The saturation field of the spin-½ Heisenberg bond-alternating chain with four-spin exchange

Each cell n ∈ ℤ has spins aₙ and bₙ of length ½ (ħ = 1), and

H = H₀ − h Sᶻ_total, with H₀ = Σₙ [aₙ·bₙ + 2 bₙ·aₙ₊₁ − (aₙ·bₙ)(aₙ₊₁·bₙ₊₁) − (bₙ·aₙ₊₁)(bₙ₊₁·aₙ₊₂)].

Bracket h_sat, the least h at which the polarized state is a ground state.

Bounds and percentage ranges are rounded outwards (lower ends down, upper ends up). Excesses come from the printed numbers.

The polarized state has ⟨H₀⟩ = 1/4 + 2 × 1/4 − 2 × 1/16 = 0.625 per cell. A magnon (one spin lowered by a step) of momentum k costs an eigenvalue of h + T, where the Hermitian matrix T has

T_aa = −1, T_bb = −1, T_ab = 0.25 + 0.75 e^(−ik).

With u = cos k, det(h + T) = h² − 2h − 0.375u + 0.375. This is h(h − 2) at k = 0 and (h − 1.5)(h − 0.5) at k = π. Over all k, the largest root in h occurs at k = 0. Below it a magnon lowers the energy, so h_sat ≥ h₁ = 2, where det(h + T) = −0.375(u − 1).

N magnons that change H₀ by E prove h_sat ≥ −E/N. On Bloch sums of the magnon pairs a₁b₁, a₁a₂, b₁b₂ and b₁a₃ with momentum 0, H₀ changes by [[−1.75, 1, 1, −0.25], [1, −2.5, −0.5, 1], [1, −0.5, −2.5, 1], [−0.25, 1, 1, −2.25]], with lowest level at most −4.6686, so h_sat ≥ 2.3343, above h₁. Each row below limits the span from the first magnon to the last, in sites ordered a₁, b₁, a₂, …, which cramps the larger N.

N | greatest span | states | momentum | mean span | h_sat ≥ | above h₁?
2 | 48 | 96 | 0 | 2.2 | 2.4728 | yes
3 | 24 | 552 | 0 | 4.6 | 2.5662 | yes
4 | 16 | 1120 | 0 | 6.9 | 2.6223 | yes
5 | 12 | 990 | 0 | 9.2 | 2.6529 | yes
6 | 12 | 1584 | 0 | 10.5 | 2.6375 | yes

The five magnons favour b₁b₂b₃a₅a₆ (3.5%), b₁b₂a₄a₅a₆ (3.5%) and b₁b₂b₃b₄a₆ (2.8%), with the rest spread over other configurations. A matrix-product state of bond dimension 16 has ⟨H₀⟩ ≤ −1.74692 and ⟨Sᶻ⟩ ≥ 0.15120 per cell, which gives h_sat ≥ (0.625 + 1.74692)/(1 − 0.15120) ≥ 2.7944.

From above, H is the sum of the translates of

K = (1/2) (a₁·b₁ + a₂·b₂) + b₁·a₂ + b₂·a₃ − (a₁·b₁)(a₂·b₂) − (b₁·a₂)(b₂·a₃) − h[(1/3) (aᶻ₁ + aᶻ₂ + aᶻ₃) + (1/2) (bᶻ₁ + bᶻ₂)],

whose polarized state lies below all its states with 1, 2, 3 and 4 magnons beyond h ≈ 2.318, 3.3661, 2.512 and 0.590 respectively (no larger number needs more than the highest of these), so h_sat ≤ 3.367. Longer runs of sites, and added terms that cancel between translates, give these upper bounds:

best cluster tried of each length | equal shares | best terms added | excess over 2.7944 | time
a₁…a₃ | 3.367 | 2.974 | 6.4% | 0.04 s
b₁…a₄ | 3.274 | 2.870 | 2.7% | 0.05 s
a₁…a₄ | 3.177 | 2.862 | 2.4% | 0.1 s
b₁…a₅ | 3.050 | 2.836 | 1.5% | 0.3 s
a₁…a₅ | 3.092 | 2.832 | 1.3% | 2 s

So 2.7944 ≤ h_sat ≤ 2.832, which exceeds h₁ by 39.7 to 41.6%. The lower bound comes from the matrix-product state, and the upper from the row a₁…a₅, by separate certificates that are not printed.

With coupling g on (aₙ·bₙ)(aₙ₊₁·bₙ₊₁) + (bₙ·aₙ₊₁)(bₙ₊₁·aₙ₊₂), and 2, 3 and 4 magnons kept within spans of only 32, 16 and 10 sites, which can understate or hide their binding:

g | h₁ | reached at | from 2 to 4 magnons | best upper bound on b₁…a₅
−0.25 | 2.75 | k = 0 | not needed | 2.7501
−0.5 | 2.5 | k = 0 | 2.6136 (N = 3) | 2.7114
−1.5 | 1.5 | k = 0 | 2.6810 (N = 4) | 3.0273
−2 | 1 | every k | 2.7576 (N = 4) | 3.2406
−3 | 0.5 | k = π | 2.9300 (N = 4) | 3.6948